A moment hierarchy for spins 1 on a triangulated polyhedron with 12 vertices

All 12 sites have spin s = 1. H = Σ J Sᵢ·Sⱼ over 30 bonds:
J = 1 on the path 1–2–…–12, 1–3, 1–11, 1–12, 2–4, 2–5, 2–11, 3–6, 3–12, 4–6, 5–8, 5–9, 5–11, 6–8, 6–12, 7–10, 7–12, 8–10, 9–11, 10–12
It has 531,441 states and 8 site symmetries. Enclose its ground-state energy E₀.

Bounds are rounded outwards (lower ones down, upper ones up). Gaps and percentages come from the printed bounds.

Luttinger–Tisza. As a matrix, J + diag(μ) ⪰ 0 for μ = 1.42 on {1,4,7,9}, 2.42 on {2,3,8,10} and 2.83 on {5,6,11,12}. Then H + ½Σ μSᵢ² is a sum of squares, and E₀ ≥ −½Σ μ s(s+1) = −½(4×1.42×2 + 4×2.42×2 + 4×2.83×2) ≥ −26.680. With s² instead, unentangled states have ⟨H⟩ ≥ −13.340.

Or split H into solvable pieces and their symmetry images, and add up the minima. S(A) sums the spins on the sites A:
  0.25 S(1,2,3)² ≥ 0; likewise S(2,3,4)², S(7,8,10)² and S(8,9,10)²
  0.25 S(1,2,11)² ≥ 0 [8 images]
  0.25 S(1,11,12)² ≥ 0; likewise S(4,5,6)², S(5,9,11)² and S(6,7,12)²
  0.25 S(2,5,11)² ≥ 0; likewise S(3,6,12)², S(5,6,8)² and S(10,11,12)²
Pairs in several pieces get their full J: 2×0.5 = 1 on 1–2, 1–11, 2–3, 2–5, 5–6 (and pairs equivalent by symmetry). Subtract the squares' s(s+1) terms, 15×2 = 30. So E₀ ≥ −30.

From above, couple spins of sizes a and b to c (a ⊗ b → c), step by step. In a coupled state Sᵢ acts as gᵢS(A) (projection theorem), with g = 1 at first. Joining A to B adds the energy K times the product S(A)·S(B), where K = Σ J gᵢgⱼ over the bonds between them:
  Align S(2,4,9) to 3: g = 1/3, inner bonds 1×1 = 1.
  Align S(3,7) to 2: g = 1/2.
  Align S(6,10) to 2: g = 1/2.
  S(6,10) with S₈, 2 ⊗ 1 → 1: product (2 − 6 − 2)/2 = −3, K = 2×1×(1/2) = 1, energy −3; g scales by (6 − 3)/2 = 3/2 and −1/2.
  S(2,4,9) with S₅, 3 ⊗ 1 → 2: product (6 − 12 − 2)/2 = −4, K = 3×1×(1/3) = 1, energy −4; g scales by (12 − 4)/6 = 4/3 and −1/3.
  S(2,4,5,9) with S₁₂, 2 ⊗ 1 → 3: product (12 − 6 − 2)/2 = 2, K = 0, energy 0; g scales by (6 + 2)/12 = 2/3 and 1/3.
  S₁ with S(6,8,10), 1 ⊗ 1 → 2: product (6 − 2 − 2)/2 = 1, K = 0, energy 0; g scales by 1/2 and 1/2.
  S(1,6,8,10) with S(2,4,5,9,12), 2 ⊗ 3 → 3: product (12 − 6 − 12)/2 = −3, K = 1×(8/27)×(1/2) + 1×(1/3)×(1/2) + 2×1×(8/27)×(3/8) + 1×(−2/9)×(3/8) + 2×1×(1/3)×(3/8) + 1×(−1/4)×(−2/9) + 1×(−1/4)×(8/27) = 37/54, energy −37/18; g scales by (6 − 3)/12 = 1/4 and 3/4.
  S(1,2,4,5,6,8,9,10,12) with S₁₁, 3 ⊗ 1 → 2: product (6 − 12 − 2)/2 = −4, K = 1×(1/8) + 2×1×(2/9) + 1×(−1/6) + 1×(3/32) + 1×(1/4) = 215/288, energy −215/72; g scales by (12 − 4)/6 = 4/3 and −1/3.
  S(1,2,4,5,6,8…12) with S(3,7), 2 ⊗ 2 → 0: product (0 − 6 − 6)/2 = −6, K = 1×(1/6)×(1/2) + 2×1×(8/27)×(1/2) + 3×1×(1/8)×(1/2) + 1×(−1/12)×(1/2) + 2×1×(1/3)×(1/2) = 371/432, energy −371/72.
So E₀ ≤ 1 − 3 − 4 − 37/18 − 215/72 − 371/72 = −583/36, with S = 0.

Matrix-product states of spin 0 keeping 10, 30, 100 and 141 multiplets (2 s) certify E₀ ≤ −17.903, −18.358, −18.396 and −18.396. From below, minimize ⟨H⟩ over moments that obey ⟨O†O⟩ ≥ 0 for O in a growing span of operators, and two commutator conditions that any ground state meets. Quadratics are Sᵢ·Sⱼ, Sᵢ×Sⱼ and the symmetric traceless tensors SᵢᵃSⱼᵇ (also with i = j). Gaps are relative to the best trial energy, −18.396:
  the identity and the 12 spins, which is Luttinger–Tisza with the best μ (13 moments, <0.1 s): E₀ ≥ −26.628, gap 45%
  + quadratics on the 30 bonds (198 moments, 0.1 s): E₀ ≥ −19.698, gap 7.1%
  + quadratics on 62 pairs within distance 2 (330 moments, 0.3 s): E₀ ≥ −19.350, gap 5.2%
  + quadratics on all 66 pairs (330 moments, 0.3 s): E₀ ≥ −19.329, gap 5.1%
  + ⟨[H, Sᵢ·Sⱼ×Sₖ]⟩ = 0 (330 moments, 0.2 s): E₀ ≥ −19.287, gap 4.8%
  + ⟨[O†, [H, O]]⟩ ≥ 0 (330 moments, 0.9 s): E₀ ≥ −19.150, gap 4.1%
So −1.5959 ≤ E₀/12 ≤ −1.5330. Entanglement gains at least −13.34 + 18.396 = 5.056, and the enclosure's width, 0.754, is 15% of that.

The quadratics gain 7.299 in reaching −19.329. That bound falls to −20.159 (11% of the gain lost) without Sᵢ·Sⱼ, falls to −23.343 (55% of the gain lost) without Sᵢ×Sⱼ and falls to −19.338 (under 1% of the gain lost) without the tensors.

Uncertified mean ⟨Sᵢ·Sⱼ⟩ in the last relaxation (trial state in brackets), for 44 of the 66 pairs:
  distance 1: −0.430 (−0.205) on 8 pairs like 1–2, −0.904 (−0.960) on 8 pairs like 1–11, −0.974 (−1.224) on 2 pairs like 2–3, −0.755 (−0.794) on 8 pairs like 2–5, −0.122 (−0.070) on 4 pairs like 5–6
  distance 2: −0.159 (−0.696) on 2 pairs like 1–4, 0.431 (0.522) on 8 pairs like 1–5
  distance 3: −0.837 (−0.903) on 4 pairs like 1–8
The pieces' gap of 63% arises as the trial state's unrounded correlations give 0.25 S(1,2,3)² ≈ 0.68 against 0, 0.25 S(1,2,11)² ≈ 0.52 against 0, 0.25 S(1,11,12)² ≈ 0.51 against 0 and 0.25 S(2,5,11)² ≈ 0.67 against 0.

With ⟨H⟩ at most the trial energy, quadratics and commutators certify that in any ground state ⟨Sᵢ·Sⱼ⟩, averaged over the 4 pairs like 5–6, is in [−0.925, 0.228], which leaves its sign open. Likewise S(S+1) ≤ 4.6, so the total spin is at most 1.